A one-dimensional mixture of one Bose gas and one Fermi gas with contact repulsion

Spinless particles fill an infinite line, with ħ = 1, total density 1 and pair potentials λc δ(x − x′). We bound the ground-state energy per particle, E, at λ = 0.02, 0.2, 1 and 5.

Species | Density | Mass | c with A | c with B
A (boson) | 0.9 | 1 | 4 | 6
B (fermion) | 0.1 | 1 | 6 | –

Bounds on E and e(γ) are rounded outwards (lower ones down, upper ones up). Gaps come from the printed numbers.

A Lieb–Liniger gas of density n, inverse mass μ and coupling g has the energy density μn³e(γ)/2, with γ = g/(μn). Here e rises from γ at weak coupling to π²/3, and is enclosed from its integral equation, at the unrounded γ. The lowest state of any symmetry is bosonic, so this is a lower bound for any set of species that share μ and g. Split H into such pieces, where the μ's of those that hold a species add to at most its 1/mass, and the g's of those that hold a pair to at most its λc. The pieces' energies add to a lower bound. Like fermions never meet, so their coupling counts as ∞.

λ | Piece | n | μ | g | γ | e(γ) ≥ | Energy
0.02 | AB | 1 | 1 | 0.08 | 0.0800 | 0.07081 | 0.03541
So E ≥ 0.0354. Unused coupling: AB 0.04.
0.2 | AB | 1 | 1 | 0.8 | 0.800 | 0.5371 | 0.2686
So E ≥ 0.268. Unused coupling: AB 0.4.
1 | AB | 1 | 1 | 4 | 4.00 | 1.584 | 0.7920
So E ≥ 0.792. Unused coupling: AB 2.
5 | AB | 1 | 1 | 20 | 20.0 | 2.724 | 1.36200
So E ≥ 1.3620. Unused coupling: AB 10.

From above, a group of species shares one Lieb–Liniger wavefunction, with μ averaged over its particles and g over its pairs. Groups that overlap are independent, and add the mean field λc n n′ for each two of their species. Separate domains divide the line; n is then the density inside one, and its energy is weighted by its share.

λ | Group | Domain (share) | n | μ | g | γ | e(γ) ≤ | Energy
0.02 | A | 1 (1) | 0.9 | 1 | 0.08 | 0.0889 | 0.07816 | 0.02849
0.02 | B | 1 (1) | 0.1 | 1 | ∞ | ∞ | 3.290 | 0.00165
Mean field adds 0.01080, so E ≤ 0.0410.
0.2 | A | 1 (0.8) | 1.125 | 1 | 0.8 | 0.711 | 0.4890 | 0.2785
0.2 | B | 2 (0.2) | 0.5 | 1 | ∞ | ∞ | 3.290 | 0.0411
So E ≤ 0.320.
1 | A | 1 (0.86) | 45/43 | 1 | 4 | 3.82 | 1.548 | 0.7629
1 | B | 2 (0.14) | 5/7 | 1 | ∞ | ∞ | 3.290 | 0.0839
So E ≤ 0.847.
5 | A | 1 (0.89) | 90/89 | 1 | 20 | 19.8 | 2.7188 | 1.25111
5 | B | 2 (0.11) | 10/11 | 1 | ∞ | ∞ | 3.2899 | 0.13595
So E ≤ 1.3871.

Method | λ = 0.02 | λ = 0.2 | λ = 1 | λ = 5
E ≥, pieces of one species (0.02 s per λ) | 0.0301 | 0.214 | 0.610 | 1.0124
E ≥, pieces of up to two species (0.02 s) | 0.0354 | 0.268 | 0.792 | 1.3620
E ≤, all independent | 0.0410 | 0.323 | 1.151 | 3.7125
E ≤, one group | 1.6450 | 1.645 | 1.645 | 1.6450
E ≤, all apart | 0.0584 | 0.320 | 0.847 | 1.3871
E ≤, best grouping | 0.0410 | 0.320 | 0.847 | 1.3871
best gap/upper bound | 14% | 16% | 6.5% | 1.8%